Moment hierarchy for the spin-1/2 Heisenberg model on the line graph of the quartz net, J = (1, 1, 1)

Spins 1/2 sit on the infinite line graph of the quartz net (a site on each of its bonds, with two sites joined if those bonds meet). Its 3D cell has six sites (A1 to A6), and A6(1,0,1) is A6 shifted by (1,0,1) cells. Each cell's 18 bonds form three symmetry classes:
class 1, J₁ = 1: A1–A5, A1–A6(1,0,1), A2–A3, A2–A4, A3–A4(0,0,−1), A5–A6(1,0,0) (making chains)
class 2, J₂ = 1: A1–A4, A1–A4(1,1,0), A2–A5, A2–A5(−1,0,0), A3–A6, A3–A6(0,−1,0) (making chains)
class 3, J₃ = 1: A1–A2, A1–A3(1,1,1), A2–A6, A3–A5(−1,0,0), A4–A5, A4–A6(0,−1,1) (making chains)
H = Σ J Sᵢ·Sⱼ counts each bond once, with ħ = 1. Bound the ground-state energy per site, e.

Bounds and proved ranges are rounded outwards (lower ends down, upper ends up), and a tiny safety margin can shift even round values. Gaps and percentages come from the printed numbers.

Let c₁, c₂, c₃ be the means of ⟨S·S⟩ over each class. Then e = c₁ + c₂ + c₃. Squares give a first bound. Their four-spin terms cancel by S×S = iS, and an unbonded pair is given its extreme S·S.
Let S be A1's spin, and L₁ the sum over A5, A6(1,0,1), L₂ the sum over A4, A4(1,1,0) and L₃ the sum over A2, A3(1,1,1). For U = −3S − 0.5 L₁ − 0.5 L₂ − 0.5 L₃ + iS×(L₁ + L₂ + L₃) and V = 1.5 + S·(L₁ + L₂ + L₃),
  0 ≤ U†·U + V² = 9 + 10S·L₁ + 10S·L₂ + 10S·L₃ + L₁² + 2L₁·L₂ + 2L₁·L₃ + L₂² + 2L₂·L₃ + L₃².
On average S·L₁ = 2c₁, S·L₂ = 2c₂, S·L₃ = 2c₃, L₁² ≤ 2, L₁·L₂ ≤ 0.5 + 2c₃, L₁·L₃ ≤ 0.5 + 2c₂, L₂² ≤ 2, L₂·L₃ ≤ 0.5 + 2c₁ and L₃² ≤ 2, so 24c₁ + 24c₂ + 24c₃ ≥ −18.
Multiplying by 1/24 gives e ≥ −0.7500.

Any state bounds e from above. These repeat a unit along the given cell vectors, perhaps with commuting or disjoint gates on top, so that interval arithmetic can evaluate them on the infinite lattice.
optimized unit | repeated by | e ≤
six unentangled spins | (1,0,0) (0,1,0) (0,0,1) | −0.25 + 10⁻⁶
six spins with 18 commuting gates exp(−iθSᶻSᶻ), one a bond, in local axes | (1,0,0) (0,1,0) (0,0,1) | −0.4331
one 14-site and one 10-site cluster | (2,2,0) (1,0,1) (0,1,1) | −0.4048
one 16-site and one 8-site cluster joined by five 4-site gates | (1,2,0) (1,1,−2) (1,0,0) | −0.4637

The matrix ⟨P†Q⟩ over any list of operators is positive semidefinite in every state. A ground state averaged over symmetries keeps its energy, so entries can be equated under translations and 12 point operations, and many vanish or coincide by spin symmetries and time reversal. Optimizing over the remaining entries, or moments, is a semidefinite program, whose dual certificate is verified in interval arithmetic. The list is centred on A1, with 1 included, and reach is the sum of an operator's sites' distances from the centre, in bonds. For example, with A1, A5, A4 as sites 0 to 2, the matrix's real part, summed over components, includes
P \ Q | S₀ | S₁ | S₂ | iS₀×S₁ | iS₀×S₂
S₀ | 3/4 | c₁ | c₂ | −c₁ | −c₂
S₁ | c₁ | 3/4 | c₃ | c₁ | 0
S₂ | c₂ | c₃ | 3/4 | 0 | c₂
iS₀×S₁ | −c₁ | c₁ | 0 | 3/8 − (1/2)c₁ | (1/2)c₃
iS₀×S₂ | −c₂ | 0 | c₂ | (1/2)c₃ | 3/8 − (1/2)c₂

rung | operators added (how many) | moments | e ≥ | relative gap to −0.4637 | uncertified c₁, c₂, c₃ | seconds
1 | Sᵢ to reach 1 (7) | 9 | −0.7501 | 62% | −0.25, −0.25, −0.25 | <0.1
2 | Sᵢ to reach 2 (25) | 59 | −0.7501 | 62% | −0.24, −0.25, −0.26 | <0.1
3 | Sᵢ·Sⱼ on bonds to reach 3 (30) | 167 | −0.6354 | 37% | −0.21, −0.21, −0.21 | <0.1
4 | Sᵢ×Sⱼ on bonds to reach 4 (48) | 619 | −0.5709 | 23% | −0.19, −0.19, −0.19 | 0.2
5 | rank-2 SᵢSⱼ on bonds to reach 3 (30) | 619 | −0.5709 | 23% | −0.19, −0.19, −0.19 | 0.1
6 | products of spins two steps apart to reach 2 (81) | 1380 | −0.5676 | 22% | −0.19, −0.19, −0.19 | 1
7 | three-spin products to reach 2 (60) | 1380 | −0.5611 | 21% | −0.19, −0.19, −0.19 | 1
8 | Sᵢ·Sⱼ on bonds to reach 5 (102); Sᵢ×Sⱼ on bonds to reach 5 (102); rank-2 SᵢSⱼ on bonds to reach 5 (102); three-spin products to reach 3 (140) | 4170 | −0.5237 | 13% | −0.17, −0.17, −0.17 | 37
Rank 2 is the symmetric traceless part of the tensor product, and pairs two steps apart get all three products. Three-spin products live on connected triples, as Sᵢ(Sⱼ·Sₖ) and Sᵢ·(Sⱼ×Sₖ).

Starting from rung 7's −0.5611, each group of operators is either dropped or extended by one shell, and the extensions' gains were used to choose rung 8:
operators | e ≥ if dropped | next reach (how many) | moments | e ≥ if extended
Sᵢ | −0.5671 | 3 (76) | 2167 | −0.5607
Sᵢ·Sⱼ on bonds | −0.5615 | 4 (48) | 1636 | −0.5610
Sᵢ×Sⱼ on bonds | −0.5675 | 5 (102) | 2924 | −0.5328
rank-2 SᵢSⱼ on bonds | −0.5611 | 4 (48) | 1636 | −0.5611
products of spins two steps apart | −0.5654 | not run | – | –
three-spin products | −0.5676 | 3 (140) | 1598 | −0.5241
Of the extensions that were run, that of three-spin products gains most, 0.037 or 38% of that rung's gap. Adding Sᵢ·Sⱼ on bonds gained 0.1147 at first, but only 0.0004 of that is lost by dropping them now.

Rung 8 raises the −0.7500 worked out above to −0.5237, with a separate certificate that isn't printed. So −0.5237 ≤ e ≤ −0.4637, which is 0.2137 to 0.2737 below the unentangled state's −0.25. Diagonalizing 18 sites with periods (1,1,−1) (1,0,1) (0,1,1) gives an uncertified −0.5120. Minimizing and maximizing a mean under rung 7 and e ≤ −0.4637 bounds it too.
symmetry-averaged mean | rung 8, uncertified | best trial state | proved range
c₁ | −0.174 | −0.235 | −0.473 to 0.226
c₂ | −0.174 | −0.237 | −0.473 to 0.226
c₃ | −0.174 | 0.008 | −0.473 to 0.226
S·S on A1–A5(0,0,1) (2 steps) | 0.034 | not run | ≥ −0.345
S·S on A1–A2(1,0,0) (2 steps) | 0.034 | not run | −0.291 to 0.232
S·S on A1–A2(0,0,1) (3 steps) | −0.025 | not run | ≥ −0.508
S·S on A1–A5(0,1,0) (3 steps) | 0.0003 | not run | not run
S·S on A1–A4(0,1,0) (4 steps) | −0.004 | not run | not run

At other values of the spin S, rung 7 and a state with commuting gates, its repeating unit and angles chosen afresh for each row, give these bounds, beside the rung's uncertified means, all divided by S²:
S | e/S² ≥ | e/S² ≤ | relative gap | c₁ | c₂ | c₃ | S·S on A1–A5(0,0,1)
1 | −1.6539 | −1.3534 | 22% | −0.55 | −0.55 | −0.55 | 0.14
3/2 | −1.4433 | −1.2318 | 17% | −0.48 | −0.48 | −0.48 | 0.13
2 | −1.3356 | −1.1722 | 14% | −0.45 | −0.45 | −0.45 | 0.13
5/2 | −1.2703 | −1.1370 | 12% | −0.42 | −0.42 | −0.42 | 0.13
3 | −1.2263 | −1.1136 | 10% | −0.41 | −0.41 | −0.41 | 0.12